Proving Temple's hypothesis for ¹A′, ³A′ and ³A″ in Li₂H⁵⁺ (isosceles triangle with apex angle 90°, R = 0.6 bohr)

Two electrons move in the continuum around fixed nuclei: Li(1) and H are each a distance R from Li(2), at an angle of 90°, where R = 0.6. In atomic units Ĥ = h₁ + h₂ + 1/r₁₂, with h = −∇²/2 − 3/r_Li(1) − 3/r_Li(2) − 1/r_H. Energies omit the nuclear repulsion, 3/0.6 + 9/0.6 + 3/0.8485 ≈ 23.536. The point group is Cs, with Li(1) at (0.35, 0, 0), Li(2) at (−0.23, −0.15, 0) and H at (−0.37, 0.44, 0). In each of the sectors ¹A′ (totally symmetric), ³A′ and ³A″ (transforming like z), the levels are E₀ ≤ E₁ ≤ …, with each multiplet counted once. How much repulsion must a bound on E₁ keep for Temple's inequality to bound E₀?

Bounds are rounded outwards (lower ones and ρ down, upper ones up). Gaps and widths come from the printed numbers, and the gaps are rounded up.

For a normalized ψ of K symmetrized correlated Gaussians, λ = ⟨Ĥ⟩ is an upper bound and r = (Ĥ − λ)ψ is the residual. If λ < ρ ≤ E₁, then (Ĥ − E₀)(Ĥ − ρ) ≥ 0, which gives Temple's E₀ ≥ λ − ‖r‖²/(ρ − λ). Even with half its kinetic energy, h is certified to stay above −16.8. So with T the electrons' kinetic energy and any s > 0, Ĥ + c ≥ (T + s)/2 for c = 33.6 + s/2. Dividing the product by Ĥ + c discounts the residual's short wavelengths, and gives the weighted bound E₀ ≥ λ − μ(ρ + c)/(ρ − λ) for a certified μ ≥ 2⟨r|(T + s)⁻¹|r⟩. Both norms are rounded up far enough to cover the rounding of λ.

The states of h below −1.93 are counted by the eigenvalues above 1 of its Birman–Schwinger kernel. Expanding that in 1518 Sturmians, with a bound on the rest, shows that eigenvalue number 15 is at most 0.923, so there are only 14: 10×a′ + 4×a″. Gaussian orbitals |i⟩ approximate those, and 6×a′ + 3×a″ more, marked °, allow for correlation. Bounds on their residuals prove h ≥ Σ eᵢ|i⟩⟨i| − 1.93(1 − P), where P projects on all 23. These are the main ones used below, with their radius about the centre of charge, their mean inverse distance from each kind of centre (which shows where they sit) and their e:

orbital | √⟨r²⟩ | ⟨1/r_Li(1)⟩ | ⟨1/r_Li(2)⟩ | ⟨1/r_H⟩ | e
1a′ | 0.488 | 2.59 | 2.82 | 1.55 | −11.890
2a′ | 0.706 | 2.36 | 2.12 | 1.37 | −7.177
3a′ | 0.915 | 1.25 | 1.41 | 1.68 | −5.419
1a″ | 0.974 | 1.24 | 1.28 | 1.07 | −4.968
4a′ | 1.3 | 1.00 | 1.08 | 0.83 | −4.159
5a′ | 1.7 | 0.91 | 0.85 | 0.80 | −2.980
7a′ | 1.7 | 0.82 | 0.78 | 0.74 | −2.787
2a″ | 1.6 | 0.78 | 0.77 | 0.74 | −2.718
3a″ | 1.7 | 0.70 | 0.72 | 0.71 | −2.602
9a′ | 2.1 | 0.62 | 0.66 | 0.72 | −2.486
4a″ | 2.2 | 0.62 | 0.63 | 0.57 | −2.374
12a′° | 1.2 | 2.20 | 1.46 | 1.49 | −0.925
5a″° | 1.3 | 1.40 | 1.30 | 1.21 | −0.841
13a′° | 1.3 | 1.80 | 2.32 | 1.13 | −0.834
6a″° | 1.3 | 1.27 | 1.35 | 1.07 | −0.773
14a′° | 1.3 | 1.58 | 1.38 | 1.29 | −0.701
15a′° | 1.4 | 1.41 | 1.88 | 1.31 | −0.602

Without repulsion a configuration has its bare energy, the sum of its e. A state with an electron outside P is only known to lie above −11.890 − 1.93 = −13.820, a ceiling on every bound from these orbitals. Bazley's projection restores part of the repulsion: by Cauchy–Schwarz, 1/r₁₂ is at least the operator that is (Q r₁₂ Q)⁻¹ on a set Q of configurations and 0 elsewhere, so that replacement lowers every level. A bound is set either by an eigenvalue of the matrix inside Q or by something left outside. Q starts from the lowest two configurations. Each later step adds the lowest one outside if that holds the bound down, and otherwise the one that gains most at that step. The first few give a certificate: with their bare energies D on a diagonal and a rounded matrix M ≥ Q r₁₂ Q, completing squares in D + M⁻¹ − x leaves as many negative ones as there are eigenvalues below x. That is done with the exact M⁻¹ and shown rounded, without terms under 0.0005, and rounding M and x can leave it a little below the table's row for the same configurations. The conclusions use each table's last row, and not these short certificates. Each table also shows how far below λ the two bounds on E₀ fall with that ρ, rounded up.

¹A′ has 16·17/2 (a′⊗a′) + 7·8/2 (a″⊗a″) = 164 configurations. With K = 256 (54 s), λ = −21.7728909, ‖r‖² = 0.592, s = 5, c = 36.1 and μ = 1.28×10⁻⁵.

added to Q | its bare energy | ρ set by | ρ | ρ − λ | Temple gap | weighted gap
nothing |  | 1a′ 2a′ | −19.067 | 2.7058909 | 0.219 | 0.0000806
(1a′)² | −11.890 − 11.890 = −23.780 | 1a′ 2a′ | −19.067 | 2.7058909 | 0.219 | 0.0000806
1a′ 2a′ | −11.890 − 7.177 = −19.067 | Q's matrix | −17.523 | 4.2498909 | 0.140 | 0.0000560
1a′ 5a′ | −11.890 − 2.980 = −14.870 | Q's matrix | −17.484 | 4.2888909 | 0.139 | 0.0000556
1a′ 13a′° | −11.890 − 0.834 = −12.724 | Q's matrix | −17.442 | 4.3308909 | 0.137 | 0.0000552
1a′ 7a′ | −11.890 − 2.787 = −14.677 | Q's matrix | −17.419 | 4.3538909 | 0.136 | 0.0000550
1a′ 12a′° | −11.890 − 0.925 = −12.815 | Q's matrix | −17.398 | 4.3748909 | 0.136 | 0.0000548
all 164 |  | Q's matrix | −17.259 | 4.5138909 | 0.132 | 0.0000535

Dropping the repulsion already gives ρ > λ. For the first three, with x = −17.486:

rows of M | rows of M⁻¹, to four decimals | diagonal of D + M⁻¹ − x
0.624  −0.004  −0.002 | 1.6026  0.0108  0.0031 | −4.6914
−0.004  0.648  −0.180 | 0.0108  1.5918  0.1747 | 0.0108
−0.002  −0.180  1.640 | 0.0031  0.1747  0.6289 | 3.2449

The quadratic form is about −4.691(v₁ − 0.002v₂ − 0.001v₃)² + 3.245(v₃ + 0.054v₂)² + 0.0014v₂². Outside Q nothing is below 1a′ 3a′ at −17.309, so E₁ ≥ −17.486, against the table's −17.484.

³A′ has 16·15/2 (a′⊗a′) + 7·6/2 (a″⊗a″) = 141 configurations. With K = 256 (53 s), λ = −17.818682, ‖r‖² = 0.959, s = 5, c = 36.1 and μ = 3.38×10⁻⁵.

added to Q | its bare energy | ρ set by | ρ | ρ − λ | Temple gap | weighted gap
nothing |  | 1a′ 3a′ | −17.309 | 0.509682 | 1.89 | 0.001247
1a′ 2a′ | −11.890 − 7.177 = −19.067 | 1a′ 3a′ | −17.309 | 0.509682 | 1.89 | 0.001247
1a′ 3a′ | −11.890 − 5.419 = −17.309 | Q's matrix | −16.340 | 1.478682 | 0.649 | 0.000452
1a′ 9a′ | −11.890 − 2.486 = −14.376 | Q's matrix | −16.320 | 1.498682 | 0.640 | 0.000447
1a′ 15a′° | −11.890 − 0.602 = −12.492 | Q's matrix | −16.301 | 1.517682 | 0.632 | 0.000441
3a′ 4a′ | −5.419 − 4.159 = −9.578 | Q's matrix | −16.288 | 1.530682 | 0.627 | 0.000438
1a′ 14a′° | −11.890 − 0.701 = −12.591 | Q's matrix | −16.282 | 1.536682 | 0.625 | 0.000436
all 141 |  | Q's matrix | −16.229 | 1.589682 | 0.604 | 0.000423

Dropping the repulsion already gives ρ > λ. For the first three, with x = −16.321:

rows of M | rows of M⁻¹, to four decimals | diagonal of D + M⁻¹ − x
0.910  −0.012  0.002 | 1.0991  0.0129  0.0004 | −1.6469
−0.012  1.032  −0.231 | 0.0129  0.9942  0.1121 | 0.0062
0.002  −0.231  2.048 | 0.0004  0.1121  0.5009 | 2.4459

The quadratic form is about 2.446(v₃ + 0.046v₂)² − 1.647(v₁ − 0.008v₂)² + 0.0012v₂². Outside Q nothing is below 1a′ 4a′ at −16.049, so E₁ ≥ −16.321, against the table's −16.320.

³A″ has 16·7 (a′⊗a″) = 112 configurations. With K = 256 (46 s), λ = −15.78819, ‖r‖² = 0.954, s = 10, c = 38.6 and μ = 0.000277.

added to Q | its bare energy | ρ set by | ρ | ρ − λ | Temple gap | weighted gap
nothing |  | 1a′ 2a″ | −14.608 | 1.18019 | 0.809 | 0.00564
1a′ 1a″ | −11.890 − 4.968 = −16.858 | 1a′ 2a″ | −14.608 | 1.18019 | 0.809 | 0.00564
1a′ 2a″ | −11.890 − 2.718 = −14.608 | 1a′ 3a″ | −14.492 | 1.29619 | 0.737 | 0.00516
1a′ 3a″ | −11.890 − 2.602 = −14.492 | 1a′ 4a″ | −14.264 | 1.52419 | 0.626 | 0.00443
1a′ 4a″ | −11.890 − 2.374 = −14.264 | Q's matrix | −13.973 | 1.81519 | 0.526 | 0.00376
1a′ 5a″° | −11.890 − 0.841 = −12.731 | Q's matrix | −13.942 | 1.84619 | 0.517 | 0.00370
1a′ 6a″° | −11.890 − 0.773 = −12.663 | Q's matrix | −13.933 | 1.85519 | 0.515 | 0.00369
all 112 |  | Q's matrix | −13.924 | 1.86419 | 0.512 | 0.00367

Dropping the repulsion already gives ρ > λ. For the first three, with x = −13.974:

rows of M | rows of M⁻¹, to four decimals | diagonal of D + M⁻¹ − x
1.063  −0.010  −0.032 | 0.9413  0.0059  0.0182 | −1.9427
−0.010  1.574  0.005 | 0.0059  0.6354  −0.0018 | 0.0014
−0.032  0.005  1.655 | 0.0182  −0.0018  0.6046 | 0.0866

The quadratic form is about −1.943(v₁ − 0.003v₂ − 0.009v₃)² + 0.0868(v₃ − 0.020v₂)² + 0.0014v₂². Outside Q nothing is below 1a′ 4a″ at −14.264, so E₁ ≥ −14.264.

Below, E₀ is enclosed by λ and the smallest gap. Separate Ritz calculations bound E₁ from above. The width of E₀'s enclosure is given relative to the ionization energy (the ion's ground energy, from a separate trial function, less this level's upper bound: −11.888 + 21.772 = 9.884 for ¹A′, −11.888 + 17.818 = 5.930 for ³A′, −11.888 + 15.788 = 3.900 for ³A″).

sector | leading configurations of E₀ → E₁ (uncertified) | E₀ | width | E₁ | E₁ − E₀
¹A′ | (1a′)² (99%) → 1a′ 2a′ (97%) | [−21.7729444, −21.7728909] | 0.00054% | [−17.259, −17.106] | [4.513, 4.667]
³A′ | 1a′ 2a′ (over 99%) → 1a′ 3a′ (99%) | [−17.819105, −17.818682] | 0.0071% | [−16.229, −16.205] | [1.589, 1.615]
³A″ | 1a′ 1a″ (99%) → 1a′ 2a″ (99%) | [−15.79186, −15.78819] | 0.094% | [−13.924, −13.871] | [1.864, 1.921]

The second Ritz value of ψ's Gaussians, −17.095 in ¹A′, −16.098 in ³A′ and −13.765 in ³A″, is above E₁ and would be a false ρ. The lowest triplet is ³A′, as the same methods give ³A″ ≥ −15.79186.